Slowest relaxation of a stirred mixture of 4 species

N particles react by
2A ⇌ A + B, k = 3 forward, 2 back
A + B ⇌ C + D, k = 1 forward, 2 back
A + C ⇌ 2C, k = 3 forward, 2 back
A + D ⇌ 2B, k = 9 forward, 2 back
A + D ⇌ B + D, k = 3 forward, 2 back
B + C ⇌ B + D, k = 1 forward, 3 back
at rates k·nn′/N, or k·n(n − 1)/N for like reactants. Bound the master equation's least nonzero decay rate Δ, over all compositions, as N → ∞.

All bounds are rounded outwards (lower ones down, upper ones up). The percentage width comes from the printed bounds.

Write dp/dt = −Hp/N. Detailed balance holds at A:B:C:D = 2:3:3:1, so H is similar to a sum of positive terms hᵢⱼ, one for each pair of particles. Two particles: H = [[6,−2,0], [−6,3,−2], [0,−1,2]] on AA,AB,CD; H = [[3,−4], [−3,4]] on AC,CC; H = [[12,−4,0,−2], [−9,4,0,0], [0,0,1,−3], [−3,0,−1,5]] on AD,BB,BC,BD; and H = 0 on any other pair. So a pair term has norm at most 15.662.

Upper bounds. The fractions obey a′ = −3a² + ab − 3ac − 12ad + 2b² + 2bd + 2c² + 2cd, b′ = 3a² − 3ab + 21ad − 4b² − 2bd + 2cd, c′ = ab + 3ac − bc + 3bd − 2c² − 2cd, d′ = ab − 9ad + 2b² + bc − 3bd − 2cd. Near an equilibrium, linear observables are eigenfunctions up to an error of order 1/√N, so each nonzero eigenvalue x of the linearized dynamics is at least Δ. Among the species present, its matrix is minus the Jacobian. For absent species it is instead minus the rate matrix of one such particle in that background, which counts as lost when a reaction leaves two of them. For example, by composition A:B:C:D,
0:0:0:1 has [[12,−2,0,0], [−3,5,0,0], [0,0,2,0], [0,0,0,0]], x(x − 2)(x² − 17x + 54) = 0, so Δ ≤ 2.
2:3:3:1 has [[30,−16,−8,12], [−24,32,−2,−42], [−12,−2,11,−3], [6,−14,−1,33]]/9, x(27x³ − 318x² + 968x − 792) = 0, so Δ ≤ 1.344.

Lower bounds. H² sums products of pair terms that coincide (≥ 0), share one particle (T) or are disjoint (R ≥ 0). If T + tR ≥ κH for n particles and some fixed t, averaging over the n-subsets of N particles gives T + tR(n − 3)/(N − 3) ≥ κH(N − 2)/(n − 2). For large N the left side is at most H², so Δ ≥ κ/(n − 2).

Lower bounds on Δ as n grows. Knabe's version uses only the n-particle gap ε and the pair term's norm, and the other columns are κ/(n − 2):
n | largest matrix | gap ε of H ≥ | Knabe (ε − 15.662)/(n − 2) | t = 0 | t = 1 | t = 100 | seconds
3 | 19 | 0.9102 | none | fails (≈ −6.0) | fails (≈ −6.0) | fails (≈ −6.0) | 0.02
4 | 34 | 2.165 | none | fails (≈ −3.4) | fails (≈ −2.4) | fails (≈ −0.10) | 0.02
5 | 55 | 3.482 | none | fails (≈ −2.2) | fails (≈ −1.2) | 1.246 | 0.03
7 | 119 | 6.236 | none | fails (≈ −1.1) | fails (≈ −0.13) | 1.311 | 0.05
10 | 285 | 10.39 | none | fails (≈ −0.48) | 0.454 | 1.326 | 0.3

So 1.326 ≤ Δ ≤ 1.344, a width of 1.3% of the upper bound. A worst state (uncertified) at n = 10, t = 100 has mean composition 20:32:35:13%, against 22:33:33:11% (100% in all before rounding) for the best equilibrium above.